The first electron miniband of an InGaAs-based superlattice with four layers in 15 nm

At zero in-plane momentum, an electron's envelope u(z) has H = −(d/dz) p (d/dz) + V, with p = (38.1/m) meV nm² for a relative mass m. These model layers repeat without end:

layer | material | d (nm) | V (meV) | m
1 | In0.52Al0.48As | 2.5 | 520 | 0.075
2 | In0.53Ga0.47As | 5 | 0 | 0.043
3 | In0.52Al0.48As | 2.5 | 520 | 0.075
4 | InP | 5 | 240 | 0.08

Enclose miniband 1 for all Bloch vectors, in meV.

All bounds are rounded outwards (lower ones down, upper ones up). Widths, gaps and percentages come from the printed bounds.

A free (Neumann) cut lets u jump, so it can only lower the levels. A hard (Dirichlet) one forces u = 0, and can only raise them. Neither leaves any dependence on the Bloch vector. Cutting all four interfaces leaves boxes with levels V + p(jπ/d)², from j = 0 if free and j = 1 if hard. Here p ≈ 508.00, 886.05, 508.00, 476.25 and pπ²/d² ≈ 802.20, 349.80, 802.20, 188.02. Rounded outwards, the free levels start 0, 240 and the hard ones 350, 429.

Cutting through the middles of layers 1 and 3 leaves two wells.

between layers | lowest free levels ≥ | lowest hard levels ≤
1 and 3 | 108.29, 428.65 | 141.93, 594.41
3 and 1 | 303.18 | 339.70

Sorted, these put miniband 1 in [108.29, 141.93] and miniband 2 above 303.18, which proves a gap between them.

Each level is certified by a count. A layer's solution with end values u and w gives ⟨H − E⟩ = a(u² + w²) − 2buw, where q = √(|E − V|/p), a = pq cot qd and b = pq/sin qd (hyperbolic if E < V). Adding these forms gives an exact Schur complement, a cyclic matrix in which neighbouring interfaces couple by −b (the last by +b if u is antiperiodic). So the levels below E number Σ ⌊qd/π⌋, over layers with E > V, plus that matrix's negative pivots (Wittrick–Williams).

By Floquet theory the bottom of miniband 1 is the first periodic level. At E = 123.15, with p and q unrounded in the later columns:

layer | E − V | q | qd | a | b
1 | −396.85 | 0.8839 | 2.210 | 459.945 | 99.748
2 | 123.15 | 0.3728 | 1.864 | −99.748 | 345.060
3 | −396.85 | 0.8839 | 2.210 | 459.945 | 99.748
4 | −116.85 | 0.4953 | 2.477 | 239.257 | 39.924

From the interface before layer 1, the diagonal is 699.202, 360.197, 360.197, 699.202 and the corner entry −39.924. These rounded entries have pivots 699, 346, 16.0, 3.9, of the same signs as the exact ones, so the count is 0 + 0 = 0 and the bottom is above 123.15.

The top of miniband 1 is the first antiperiodic level. At E = 123.44:

layer | E − V | q | qd | a | b
1 | −396.56 | 0.8835 | 2.209 | 459.795 | 99.794
2 | 123.44 | 0.3732 | 1.866 | −100.657 | 345.696
3 | −396.56 | 0.8835 | 2.209 | 459.795 | 99.794
4 | −116.56 | 0.4947 | 2.474 | 238.980 | 39.999

From the interface before layer 1, the diagonal is 698.775, 359.138, 359.138, 698.775 and the corner entry 39.999. These rounded entries have pivots 699, 345, 12.6, −4.2, of the same signs as the exact ones, so the count is 0 + 1 = 1 and the top is below 123.44.

Bisecting on the same count gives the levels for each choice of cut:

cut at | bottom ≥ | top ≤ | excess over the last row's width | time
every interface | 0 | 350 | 1.3×10⁵% | –
every barrier | 108.29 | 141.93 | 1.2×10⁴% | 0.1 s
middle of layer 1 only | 115.4 | 132.1 | 5929% | 43 ms on average
middle of layer 2 only | 123 | 317 | 7.0×10⁴% | –
middle of layer 3 only | 115.4 | 132.1 | 5929% | –
middle of layer 4 only | 123.157 | 123.434 | none to these digits | –
no cut | 123.157 | 123.434 | – | 43 ms

The free cut in layer 1 loses about 7.8 at the bottom. Adding γu² just after it and subtracting γu² just before it changes nothing in the uncut crystal, but makes the bound 120.579 at γ = 210, 123.150 at γ = 410 and −842.762 at γ = 830 meV nm. These γ are chosen from the uncut crystal's edge state, as about half, once and twice its p(du/dz)/u ≈ 413 there.

With no cut, the bottom is also at most 123.158 and the top at least 123.433, so the width lies in [0.275, 0.277]. Miniband 2 starts in [316.852, 316.853], so the gap above lies in [193.418, 193.420].